The best order of 9 unequal ions in a linear harmonic trap

9 classical particles move on the x axis: 5 of kind A (charge q = 2, trap energy x²), 3 of kind B (charge q = 3, trap energy 1.5x²) and 1 of kind C (charge q = 4, trap energy 2x²). A pair at distance r adds qq′/r. Find the order in the ground state, and enclose its energy E₀.

Bounds, including the cost of other orders, are rounded outwards (lower ones down, upper ones up), and the closest rival's energy down and its slack up. Percentages come from the printed bounds.

Clusters first. Write each trap energy as kx²/2. The k total 23, so Lagrange's identity bounds the trap energy below by Σ_pairs kk′r²/46, and each pair can be minimized alone.
pair | number | energy | best r | minimum
AA | 10 | (2/23)r² + 4/r | 2.844 | 2.1098
AB | 15 | (3/23)r² + 6/r | 2.844 | 3.1647
AC | 5 | (4/23)r² + 8/r | 2.844 | 4.2196
BB | 3 | (9/46)r² + 9/r | 2.844 | 4.7471
BC | 3 | (6/23)r² + 12/r | 2.844 | 6.3294
So E₀ ≥ 122.89. The sum of a triple's three such pair energies has the minimum (certified as below) AAA 7.062 (×10), ABA 9.304 (×30), ACA 11.501 (×10), ABB 12.269 (×15), ACB 15.044 (×15), BBB 15.889 (×1), BCB 19.266 (×3). Each pair lies in 7 triples, and dividing the total by 7 gives E₀ ≥ 135.44. The 126 clusters of 4, divided by 21, give 145.47. The 126 clusters of 5, divided by 35, give 153.47.

In a fixed order each pair energy is convex in x′ − x, so it lies above its tangent at trial positions, a constant force qq′/r². The particles then decouple. With G the net force on one from the others, minimizing kx²/2 − Gx gives E ≥ E_trial − Σ (kx − G)²/(2k) for that whole order. Take AAABCBBAA at −3.84, −2.88, −2.06, −1.19, −0.14, 0.91, 1.89, 2.84, 3.81. For each later particle, a row gives the distance, the pair energy and the force on that particle.
A₁ | 0.96, 4.16667, 4.3403 | 1.78, 2.24719, 1.2625 | 2.65, 2.26415, 0.8544 | 3.7, 2.16216, 0.5844 | 4.75, 1.26316, 0.2659 | 5.73, 1.04712, 0.1827 | 6.68, 0.5988, 0.0896 | 7.65, 0.52288, 0.0683
A₂ | 0.82, 4.87805, 5.9488 | 1.69, 3.5503, 2.1008 | 2.74, 2.91971, 1.0656 | 3.79, 1.58311, 0.4177 | 4.77, 1.25786, 0.2637 | 5.72, 0.6993, 0.1223 | 6.69, 0.59791, 0.0894
A₃ | 0.87, 6.89655, 7.9271 | 1.92, 4.16667, 2.1701 | 2.97, 2.0202, 0.6802 | 3.95, 1.51899, 0.3846 | 4.9, 0.81633, 0.1666 | 5.87, 0.68143, 0.1161
B₄ | 1.05, 11.42857, 10.8844 | 2.1, 4.28571, 2.0408 | 3.08, 2.92208, 0.9487 | 4.03, 1.48883, 0.3694 | 5, 1.2, 0.24
C₅ | 1.05, 11.42857, 10.8844 | 2.03, 5.91133, 2.912 | 2.98, 2.68456, 0.9009 | 3.95, 2.02532, 0.5127
B₆ | 0.98, 9.18367, 9.3711 | 1.93, 3.10881, 1.6108 | 2.9, 2.06897, 0.7134
B₇ | 0.95, 6.31579, 6.6482 | 1.92, 3.125, 1.6276
A₈ | 0.97, 4.12371, 4.2512
particle | G | kx | slack
A₁ | −7.6481 | −7.68 | 0.00025
A₂ | −5.668 | −5.76 | 0.0021
A₃ | −4.2334 | −4.12 | 0.0032
B₄ | −3.601 | −3.57 | 0.00016
C₅ | −0.5055 | −0.56 | 0.00037
B₆ | 2.5937 | 2.73 | 0.0031
B₇ | 5.787 | 5.67 | 0.0023
A₈ | 5.6566 | 5.68 | 0.00014
A₉ | 7.6187 | 7.62 | 4.2×10⁻⁷
The rows' pair energies sum to 14.27213 + 15.48624 + 16.10017 + 21.32519 + 22.04978 + 14.36145 + 9.44079 + 4.12371, and the trap adds 58.62895. The minimum for AAABCBBAA is therefore in [175.776, 175.789].

trial for AAABCBBAA | lower | upper | gap/E₀
equal spacing 1 from −4.1, matched to the equilibrium | 169.8 | 176.7 | 3.9%
equilibrium rounded to 0.1 | 173.7 | 176.0 | 1.3%
equilibrium rounded to 0.01 | 175.776 | 175.789 | 0.0074%
equilibrium rounded to 0.001 | 175.78764 | 175.78780 | 9.1×10⁻⁵%
Measured from the final upper bound, the cluster bounds leave 30%, 23%, 17% and 13%.

The closest rival, AAABBCBAA, taken at −3.843, −2.886, −2.073, −1.208, −0.261, 0.783, 1.874, 2.828, 3.8, has the unbalanced forces −0.006, 0.015, −0.02, 0.02, 0.007, −0.02, 0.005, −0.008, 0.007, so it can't go below its energy less its slack, 175.8457 − 0.0004 = 175.8453. Certifying all 252 orders (up to reflection) at their equilibria, in interval arithmetic, took 0.6 s. The table has the lowest 14 and the highest two.
rank | order | spacings | E, at least
1 | AAABCBBAA | 0.96, 0.81, 0.87, 1.05, 1.05, 0.98, 0.95, 0.97 | 175.78778
2 | AAABBCBAA | 0.96, 0.81, 0.87, 0.95, 1.04, 1.09, 0.95, 0.97 | 175.8457
3 | AAACBBBAA | 0.96, 0.82, 0.97, 1.05, 0.94, 0.98, 0.95, 0.97 | 175.8547
4 | AABACBBAA | 0.97, 0.94, 0.86, 0.92, 1.04, 0.98, 0.95, 0.97 | 175.905
5 | AABABCBAA | 0.97, 0.94, 0.85, 0.82, 1.04, 1.09, 0.95, 0.97 | 175.992
6 | AABBACBAA | 0.97, 0.94, 0.97, 0.82, 0.91, 1.09, 0.95, 0.97 | 176.018
7 | AAABBBCAA | 0.96, 0.81, 0.86, 0.94, 0.94, 1.07, 1.06, 0.98 | 176.047
8 | AAABCBABA | 0.96, 0.81, 0.87, 1.05, 1.04, 0.86, 0.91, 1.12 | 176.068
9 | AAABBCABA | 0.96, 0.81, 0.86, 0.95, 1.04, 0.96, 0.92, 1.12 | 176.099
10 | AAACBBABA | 0.96, 0.82, 0.97, 1.04, 0.94, 0.85, 0.91, 1.11 | 176.140
11 | AAAACBBBA | 0.95, 0.81, 0.75, 0.93, 1.04, 0.97, 1.05, 1.12 | 176.165
12 | AAABCABBA | 0.96, 0.81, 0.87, 1.05, 0.92, 0.84, 1.04, 1.12 | 176.178
13 | AABBBACAA | 0.97, 0.94, 0.97, 0.93, 0.82, 0.94, 1.06, 0.98 | 176.187
14 | AABACBABA | 0.97, 0.94, 0.86, 0.92, 1.04, 0.85, 0.91, 1.11 | 176.187
251 | BBBAAAAAC | 1.17, 1.00, 0.81, 0.68, 0.68, 0.70, 0.74, 1.07 | 179.55
252 | BBAAAAABC | 1.16, 0.86, 0.70, 0.68, 0.67, 0.69, 0.84, 1.22 | 179.80
The first equilibrium's energy is at most 175.78779. So 175.78778 ≤ E₀ ≤ 175.78779, and the ground state is AAABCBBAA. Any inequivalent order costs at least 0.057 more, about 0.032% of E₀.